3-state Potts model on the centred square lattice, with J₁, J₂, J₂′ and J₃

The infinite centred square lattice consists of the integer points (x, y), of type A where x + y is even and B where it is odd, with metric R² = x² + y². Each site has one of 3 colours s, and H = Σ J δ(sᵢ, sⱼ), counting each pair once, with couplings labelled by symmetry class.

class | R² | example | pairs per site
1 | 1 | (0,0) to (1,0), A–B | 2
2 | 2 | (0,0) to (1,1), A–A | 1
2′ | 2 | (1,0) to (0,1), B–B | 1
3 | 4 | (0,0) to (2,0), A–A | 1

Bound the ground-state energy per site, E₀, for (J₁, J₂, J₂′, J₃) = (−5, 3, 2, 1), (20, 22, 11, 5), (4, 1, 3, 1) and (6, −4, 5, 5).

With spatial averages P = ⟨δ(sᵢ, sⱼ)⟩, the energy per site is E = 2J₁P₁ + J₂P₂ + J₂′P₂′ + J₃P₃. An inequality that holds in every state of a small cluster can be averaged over all the cluster's symmetry images. That makes it a linear constraint on these moments in any configuration, periodic or not. Below, a, b, c, … are the values on a cluster's sites, in order, and brackets give the classes of their pairs. Each step adds a constraint that the last optimum violates, and minimizes E again. The steps were picked from a wider search, with the final certificate known.

For (−5, 3, 2, 1), E = −10P₁ + 3P₂ + 2P₂′ + P₃. Term by term, E ≥ −10 at the moments (P₁, P₂, P₂′, P₃) = (1, 0, 0, 0).
On the right triangle a (0,0), b (1,0), c (1,1) [ab, bc in class 1; ac in 2], weights 1, −1, 1 give ⟨Σ N²⟩ = 3 − 4P₁ + 2P₂ ≥ 1, or L₁ = 1 − 2P₁ + P₂ ≥ 0. Here N is the total weight of the sites of one colour, and 3 integers with a given sum have the least Σ N² when as equal as possible. It was −1 at the last optimum; now linear programming gives E ≥ −7 at (1, 1, 0, 0).
On the right triangle a (0,0), b (1,0), c (0,1) [ab, ac in 1; bc in 2′], weights −1, 1, 1 give ⟨Σ N²⟩ = 3 − 4P₁ + 2P₂′ ≥ 1, or L₂ = 1 − 2P₁ + P₂′ ≥ 0. It was −1; now E ≥ −5 at (1, 1, 1, 0).
On (0,0), (1,0), (2,0) [ab, bc in 1; ac in 3], weights 1, −1, 1 give ⟨Σ N²⟩ = 3 − 4P₁ + 2P₃ ≥ 1, or L₃ = 1 − 2P₁ + P₃ ≥ 0. It was −1, but (1/2, 0, 0, 0) still reaches −5.
On a (0,0), b (1,0), c (2,0), d (1,1) [ab, bc, bd in 1; ad, cd in 2; ac in 3], weights 1, −1, 1, 1 give ⟨Σ N²⟩ = 4 − 6P₁ + 4P₂ + 2P₃ ≥ 1+1, or L₄ = 1 − 3P₁ + 2P₂ + P₃ ≥ 0. It was −1/2; now E ≥ −14/3 at (2/3, 1/3, 1/3, 1/3).
On the centred square a (1,−1), b (0,0), c (1,0), d (2,0), e (1,1) [ac, bc, cd, ce in 1; ab, ad, be, de in 2; ae, bd in 3], weights 1, 1, −2, 1, 1 give ⟨Σ N²⟩ = 8 − 16P₁ + 8P₂ + 4P₃ ≥ 1+1, or L₅ = 3 − 8P₁ + 4P₂ + 2P₃ ≥ 0. It was −1/3; now E ≥ −9/2 at (3/4, 1/2, 1/2, 1/2).
The certificate is E + 9/2 = L₁ + 2L₂ + (1/2)L₅, in which no term is negative. From above, a search of periodic cells suggests colour 1 where y ≡ 0 mod 3; colour 2 for 1; otherwise colour 3 (6-site cell). Per cell 6 of 12, 0 of 6, 0 of 6 and 3 of 6 pairs are alike, and the moments are (1/2, 0, 0, 1/2), so E₀ = −9/2.
Relative to the ordering energy (a uniformly random configuration’s energy minus this one’s), −4/3 + 9/2 = 19/6, the gap went 174%, 79%, 16%, 16%, 5.3%, 0, and dropping one constraint reopens it to 7.9% (L₁), 47% (L₂) or 5.3% (L₅). The simpler choice of colour 1 everywhere has moments (1, 1, 1, 1), so the certificate's nonzero term is L₅ = 1, and it lies (1/2)·1 = 1/2 above the lower bound.

For (20, 22, 11, 5), E = 40P₁ + 22P₂ + 11P₂′ + 5P₃. With L₁ to L₅, E ≥ 0 at (0, 0, 0, 0).
On the square a (0,0), b (1,0), c (0,1), d (1,1) [ab, ac, bd, cd in 1; ad in 2; bc in 2′], unit weights give ⟨Σ N²⟩ = 4 + 8P₁ + 2P₂ + 2P₂′ ≥ 4+1+1, or L₆ = −1 + 4P₁ + P₂ + P₂′ ≥ 0. It was −1; now E ≥ 10 at (1/4, 0, 0, 0).
On the square a (1,−1), b (0,0), c (2,0), d (1,1) [ab, ac, bd, cd in 2; ad, bc in 3], unit weights give ⟨Σ N²⟩ = 4 + 8P₂ + 4P₃ ≥ 4+1+1, or L₇ = −1 + 4P₂ + 2P₃ ≥ 0. It was −1; now E ≥ 25/2 at (1/4, 0, 0, 1/2).
The certificate is E − 25/2 = 10L₆ + (5/2)L₇ + 2P₂ + P₂′. Take colour 1 where 3x + y ≡ 0, 5 mod 6; colour 2 for 1, 2; otherwise colour 3 (6-site cell). Per cell 3 of 12, 0 of 6, 0 of 6 and 3 of 6 pairs are alike, which matches the optimum, so E₀ = 25/2.
Relative to the ordering energy, 26 − 25/2 = 27/2, the gap went 93%, 19%, 0, and dropping one constraint reopens it to 74% (L₆) or 19% (L₇). For general couplings the multipliers are J₁/2 on L₆, J₃/2 on L₇, (2J₂ − J₁ − 4J₃)/2 on P₂ and (2J₂′ − J₁)/2 on P₂′. Varying J₂′ alone, the proof holds for J₂′ ≥ 10.

For (4, 1, 3, 1), E = 8P₁ + P₂ + 3P₂′ + P₃. With L₁ to L₇, E ≥ 1 at (0, 1, 0, 0).
On (0,0), (2,0), (1,1) [ac, bc in 2; ab in 3], weights 1, 1, −1 give ⟨Σ N²⟩ = 3 − 4P₂ + 2P₃ ≥ 1, or L₈ = 1 − 2P₂ + P₃ ≥ 0. It was −1; now E ≥ 3/2 at (1/8, 1/2, 0, 0).
On a (0,0), b (1,0), c (2,0), d (1,2) [ab, bc in 1; ac in 3; bd in a further class 3′, with R² = 4; ad, cd in a further class 4, with R² = 5], weights 1, 1, 1, −1 give ⟨Σ N²⟩ = 4 + 4P₁ + 2P₃ − 2P₃′ − 4P₄ ≥ 1+1, or 1 + 2P₁ + P₃ − P₃′ − 2P₄ ≥ 0. On a (0,0), b (1,0), c (2,0), d (0,1), e (1,1), f (2,1) [ab, ad, bc, be, cf, de, ef in 1; ae, ce in 2; bd, bf in 2′; ac in 3; df in 3′; af, cd in 4], weights 1, 2, 1, 1, 1, 1 give ⟨Σ N²⟩ = 9 + 20P₁ + 4P₂ + 8P₂′ + 2P₃ + 2P₃′ + 4P₄ ≥ 9+4+4, or −4 + 10P₁ + 2P₂ + 4P₂′ + P₃ + P₃′ + 2P₄ ≥ 0. Adding these two cancels P₃′ and P₄ and leaves L₉ = −3 + 12P₁ + 2P₂ + 4P₂′ + 2P₃ ≥ 0. It was −1/2; now E ≥ 5/3 at (1/12, 2/3, 0, 1/3).
On a (0,0), b (1,0), c (2,0), d (0,1) [ab, ad, bc in 1; bd in 2′; ac in 3; cd in 4], unit weights give ⟨Σ N²⟩ = 4 + 6P₁ + 2P₂′ + 2P₃ + 2P₄ ≥ 4+1+1, or −1 + 3P₁ + P₂′ + P₃ + P₄ ≥ 0. On the centred square a (0,−1), b (−1,0), c (0,0), d (1,0), e (0,1) [ac, bc, cd, ce in 1; ab, ad, be, de in 2′; ae, bd in 3′], unit weights give ⟨Σ N²⟩ = 5 + 8P₁ + 8P₂′ + 4P₃′ ≥ 4+4+1, or −1 + 2P₁ + 2P₂′ + P₃′ ≥ 0. On a (0,0), b (1,0), c (2,0), d (1,1), e (1,2) [ab, bc, bd, de in 1; ad, cd in 2; ac in 3; be in 3′; ae, ce in 4], weights 1, 1, 1, −1, −1 give ⟨Σ N²⟩ = 5 + 4P₁ − 4P₂ + 2P₃ − 2P₃′ − 4P₄ ≥ 1, or 2 + 2P₁ − 2P₂ + P₃ − P₃′ − 2P₄ ≥ 0. Adding these three with weights 2, 1 and 1 cancels P₃′ and P₄ and leaves L₁₀ = −1 + 10P₁ − 2P₂ + 4P₂′ + 3P₃ ≥ 0. It was −1/2; now E ≥ 7/4 at (1/8, 1/2, 0, 1/4).
The certificate is E − 7/4 = (5/6)L₆ + (1/4)L₉ + (1/6)L₁₀ + (1/2)P₂′. Take colour 1 at (1,0), (3,0), (1,2), (3,2); colour 2 at (0,0), (1,1), (2,1), (0,2), (2,3), (3,3); otherwise colour 3, with periods (4,0), (0,4) (16-site 2√2×2√2 cell). Per cell 4 of 32, 8 of 16, 0 of 16 and 4 of 16 pairs are alike, which matches the optimum, so E₀ = 7/4.
Relative to the ordering energy, 13/3 − 7/4 = 31/12, the gap went 29%, 9.7%, 3.2%, 0, and dropping one constraint reopens it to 9.7% (L₆), 3.2% (L₉) or 3.2% (L₁₀). As P₁ = 1/8 + (5/12)L₆ − (1/8)L₉ + (1/12)L₁₀ − (1/4)P₂′, any configuration within ε of E₀ has 1/8 − (1/2)ε ≤ P₁ ≤ 1/8 + (1/2)ε.

For (6, −4, 5, 5), E = 12P₁ − 4P₂ + 5P₂′ + 5P₃. With L₁ to L₁₀, E ≥ 2/5 at (1/5, 1/2, 0, 0).
On a (0,0), b (1,0), c (2,0), d (0,1), e (2,1), f (0,2), g (1,2), k (2,2), with [ab] for δ(a, b), add these lines, whose means follow the arrows:
  [ab] + [ad] + [bc] + [ce] + [df] + [ek] + [fg] + [gk] → 8P₁
  [bd] + [be] + [dg] + [eg] → 4P₂′
  [ac] + [af] + [ck] + [fk] → 4P₃
Over 3⁸ states the least sum is 2, so L₁₁ = −1 + 4P₁ + 2P₂′ + 2P₃ ≥ 0. It was −1/5; now E ≥ 1/2 at (0, 1/2, 1/2, 0).
The certificate is E − 1/2 = L₈ + L₁₀ + (1/2)L₁₁. Take colour 1 where x − y ≡ 0 mod 3; colour 2 for 1; otherwise colour 3 (6-site cell). Per cell 0 of 12, 3 of 6, 3 of 6 and 0 of 6 pairs are alike, which matches the optimum, so E₀ = 1/2.
Relative to the ordering energy, 6 − 1/2 = 11/2, the gap went 1.8%, 0, and dropping one constraint reopens it to 16% (L₈), 9.1% (L₁₀) or 1.8% (L₁₁). For general couplings the multipliers are (2J₃ − J₂ − 2J₂′)/4 on L₈, (2J₂′ − J₂ − 2J₃)/4 on L₁₀, (J₂ − J₂′ + 2J₃)/2 on L₁₁ and (4J₁ + J₂ − 6J₂′ + 2J₃)/2 on P₁. Varying J₂ alone, the proof holds for −4 ≤ J₂ ≤ 0.

The searches whose results were kept took 0.4 s.